Order of two Bloch levels at Y in an orthorhombic lattice with space group Pbcn

A particle in the infinite continuum has H = −∇² + V, with

V = −0.8 C₁ + 2 C₂ + 0.8 C₃
C₁ = cos x cos y
C₂ = cos x sin y sin z
C₃ = sin 2x sin y cos z

The coordinates are the phases bᵢ·r of the cell's reciprocal basis, so ∇² = ∂x² + 0.75∂y² + 1.25∂z², with energies in units of ħ²b₁²/2m. Reciprocal vectors G = (h, j, l) have integer entries, and |G|² = h² + 0.75j² + 1.25l².

At Bloch vector k = (0, 1/2, 0), sector A is odd under (x, y, z) → (x, −y, z + π) and (−x, y, −z + π). Sector B is even under (−x, y, −z + π), and odd under (−x + π, −y + π, z + π). Bound their lowest levels, E_A and E_B, and Δ = E_B − E_A.

Bounds and percentage ranges are rounded outwards (lower limits down, upper ones up), and each term in a sum's upper bound is rounded up. Percentages, and bounds on Δ for this V, come from the printed numbers.

Term by term V ≥ −(0.8×1 + 2×1 + 0.8×1) = −3.6, and subdividing the cell proves V ≥ v = −2.16.

Sector A has symmetrized waves of kinetic energy 1.1875, 1.4375, 2.4375, …, of which 15 are needed.

function | kinetic energy t | mean square
f₁ = sin x sin(y/2) | 1.1875 | 1/4
f₂ = cos(x + z) cos(y/2) | 2.4375 | 1/4
f₃ = cos(x − z) cos(y/2) | 2.4375 | 1/4
f₄ = cos(x + z) cos(3y/2) | 3.9375 | 1/4
f₅ = cos(x − z) cos(3y/2) | 3.9375 | 1/4
f₆ = sin 2x sin(y/2) | 4.1875 | 1/4
f₇ = cos(2x + z) cos(y/2) | 5.4375 | 1/4
f₈ = cos(2x − z) cos(y/2) | 5.4375 | 1/4
f₉ = sin 2x sin(3y/2) | 5.6875 | 1/4
f₁₀ = cos(2x + z) cos(3y/2) | 6.9375 | 1/4
f₁₁ = cos(2x − z) cos(3y/2) | 6.9375 | 1/4
f₁₂ = cos(3x + z) cos(y/2) | 10.4375 | 1/4
f₁₃ = cos(3x − z) cos(y/2) | 10.4375 | 1/4
f₁₄ = cos(3x + z) cos(3y/2) | 11.9375 | 1/4
f₁₅ = cos(3x − z) cos(3y/2) | 11.9375 | 1/4

C₁f₁ = −(1/4) f₆ + (1/4) f₉
C₂f₁ = −(1/8) f₇ + (1/8) f₈ + (1/8) f₁₀ − (1/8) f₁₁
C₃f₁ = (1/8) f₂ + (1/8) f₃ − (1/8) f₄ − (1/8) f₅ − (1/8) f₁₂ − (1/8) f₁₃ + (1/8) f₁₄ + (1/8) f₁₅
Vf₁ = 0.1 f₂ + 0.1 f₃ − 0.1 f₄ − 0.1 f₅ + 0.2 f₆ − 0.25 f₇ + 0.25 f₈ − 0.2 f₉ + 0.25 f₁₀ − 0.25 f₁₁ − 0.1 f₁₂ − 0.1 f₁₃ + 0.1 f₁₄ + 0.1 f₁₅

So f₁ has energy θ = 1.1875, and squared couplings (after normalization) w₂ = 0.1² = 0.01, w₃ = 0.1² = 0.01, w₄ = 0.1² = 0.01, w₅ = 0.1² = 0.01, w₆ = 0.2² = 0.04, w₇ = 0.25² = 0.0625, w₈ = 0.25² = 0.0625, w₉ = 0.2² = 0.04, w₁₀ = 0.25² = 0.0625, w₁₁ = 0.25² = 0.0625, w₁₂ = 0.1² = 0.01, w₁₃ = 0.1² = 0.01, w₁₄ = 0.1² = 0.01 and w₁₅ = 0.1² = 0.01. W = V − v is nonnegative with mean 2.16 in f₁, so Cauchy–Schwarz gives W ≥ |Wf₁⟩⟨Wf₁|/⟨f₁, Wf₁⟩ (Aronszajn). This rank-one term lifts the lowest level of −∇² + v from −0.9725 to at least E, for any E between that and the next level, −0.7225, at which Σ w/(t + v − E) ≤ 2.16²/(E + 0.9725) − 2.16. At E = −0.73 the left side is 0.02/1.0075 + 0.02/2.5075 + 0.04/2.7575 + 0.125/4.0075 + 0.04/4.2575 + 0.125/5.5075 + 0.02/9.0075 + 0.02/10.5075 ≤ 0.020 + 0.008 + 0.015 + 0.032 + 0.010 + 0.023 + 0.003 + 0.002 = 0.113 and the right is at least 17.079, so E_A ≥ −0.73. V averages 0 in f₇, so f₁ + u f₇ has energy (1.1875 − 0.5 u + 5.4375 u²)/(1 + u²), and u = 0.059 gives E_A ≤ 1.18.

Sector B starts at t = 0.1875, 1.1875, 1.4375, …, of which eleven are needed.

function | t | mean square
g₁ = cos(y/2) − sin(y/2) | 0.1875 | 1
g₂ = cos x cos(y/2) + cos x sin(y/2) | 1.1875 | 1/2
g₃ = sin(x + z) sin(y/2) + sin(x − z) cos(y/2) | 2.4375 | 1/2
g₄ = sin(x + z) cos(y/2) + sin(x − z) sin(y/2) | 2.4375 | 1/2
g₅ = cos x cos(3y/2) − cos x sin(3y/2) | 2.6875 | 1/2
g₆ = sin(x + z) sin(3y/2) − sin(x − z) cos(3y/2) | 3.9375 | 1/2
g₇ = sin(x + z) cos(3y/2) − sin(x − z) sin(3y/2) | 3.9375 | 1/2
g₈ = sin(2x + z) sin(y/2) − sin(2x − z) cos(y/2) | 5.4375 | 1/2
g₉ = sin(2x + z) cos(y/2) − sin(2x − z) sin(y/2) | 5.4375 | 1/2
g₁₀ = sin(2x + z) sin(3y/2) + sin(2x − z) cos(3y/2) | 6.9375 | 1/2
g₁₁ = sin(2x + z) cos(3y/2) + sin(2x − z) sin(3y/2) | 6.9375 | 1/2

C₁g₁ = (1/2) g₂ + (1/2) g₅
C₂g₁ = (1/4) g₃ − (1/4) g₄ + (1/4) g₆ + (1/4) g₇
C₃g₁ = (1/4) g₈ − (1/4) g₉ + (1/4) g₁₀ + (1/4) g₁₁
Vg₁ = −0.4 g₂ + 0.5 g₃ − 0.5 g₄ − 0.4 g₅ + 0.5 g₆ + 0.5 g₇ + 0.2 g₈ − 0.2 g₉ + 0.2 g₁₀ + 0.2 g₁₁

Here θ = 0.1875, and w₂ = 0.4²/2 = 0.08, w₃ = 0.5²/2 = 0.125, w₄ = 0.5²/2 = 0.125, w₅ = 0.4²/2 = 0.08, w₆ = 0.5²/2 = 0.125, w₇ = 0.5²/2 = 0.125, w₈ = 0.2²/2 = 0.02, w₉ = 0.2²/2 = 0.02, w₁₀ = 0.2²/2 = 0.02 and w₁₁ = 0.2²/2 = 0.02. Now W has mean 2.16, and E = −1.01 lies between −1.9725 and −0.9725. The sum is 0.08/0.0375 + 0.25/1.2875 + 0.08/1.5375 + 0.25/2.7875 + 0.04/4.2875 + 0.04/5.7875 ≤ 2.134 + 0.195 + 0.053 + 0.090 + 0.010 + 0.007 = 2.489, against 2.16²/0.9625 − 2.16 ≥ 2.687, so E_B ≥ −1.01. V averages 0 in g₂, so g₁ + u g₂ has energy (0.1875 − 0.4 u + 0.59375 u²)/(1 + 0.5 u²), and u = 0.37 gives E_B ≤ 0.12.

So far −2.19 ≤ Δ ≤ 0.85, which leaves the order open. Now let P project on a sector's n functions of least kinetic energy, listed above or not. Ritz's upper bound ignores the rest. Schur's lower bound keeps the couplings to them, but lowers V to −2.16 among them. Aronszajn's lowers W = V + 2.16 ≥ 0 to WP(PWP)⁻¹PW, and also bounds the second level, which Temple's inequality needs.

sector | n | Ritz (upper) | Schur | Aronszajn | Temple | (upper − best lower)/splitting | time
A | 1 | 1.19 | −0.73 | −0.73 | no bound | 161% | 5 ms
A | 4 | 1.17 | 0.51 | 0.52 | no bound | 55% | 4 ms
A | 9 | 1.15 | 1.03 | 1.04 | −3.24 | 9.2% | 6 ms
A | 22 | 1.0882 | 1.0800 | 1.0802 | 0.7170 | 0.67% | 7 ms
A | 49 | 1.08221 | 1.08197 | 1.08198 | 1.06492 | 0.019% | 14 ms
A | 108 | 1.082025 | 1.082005 | 1.082006 | 1.079866 | 0.0016% | 38 ms
B | 1 | 0.19 | −1.07 | −1.01 | no bound | 101% | 5 ms
B | 3 | 0.10 | −0.55 | −0.50 | no bound | 50% | 5 ms
B | 7 | −0.01 | −0.21 | −0.18 | −0.98 | 14% | 5 ms
B | 17 | −0.096 | −0.114 | −0.113 | −0.243 | 1.4% | 7 ms
B | 39 | −0.1078 | −0.1090 | −0.1090 | −0.1268 | 0.10% | 10 ms
B | 88 | −0.108778 | −0.108818 | −0.108818 | −0.109856 | 0.0034% | 29 ms
B | 199 | −0.10881399 | −0.10881408 | −0.10881408 | −0.10881805 | 7.6×10⁻⁶% | 0.1 s

Hence −1.19083908 ≤ Δ ≤ −1.19081999, and B is lower. Among all the levels at this k (uncertified), E_A is shared by bands 5 and 6 and E_B is shared by bands 1 and 2.

First-order perturbation theory gives Δ = −1. Second order gives 1.1875 − 0.02/1.25 − 0.02/2.75 − 0.04/3 − 0.125/4.25 − 0.04/4.5 − 0.125/5.75 − 0.02/9.25 − 0.02/10.75 ≈ 1.08683 for A, which is provably too high, by 0.40% to 0.41% of |Δ|. For B it gives 0.1875 − 0.08/1 − 0.25/2.25 − 0.08/2.5 − 0.25/3.75 − 0.04/5.25 − 0.04/6.75 ≈ −0.11582, which is provably too low, by about 0.59% of |Δ|.

By Hellmann–Feynman, ⟨C⟩ is a level's slope in that term's amplitude. Every term has mean 0 in f₁ and g₁. The means in the converged states are uncertified, and the last column is proved.

term | mean in state A | in state B | Δ without the term
C₁ | 0.06 | 0.24 | [−1.12, −1.11]
C₂ | −0.06 | −0.18 | [−1.07, −1.06]
C₃ | −0.08 | −0.03 | [−1.21, −1.20]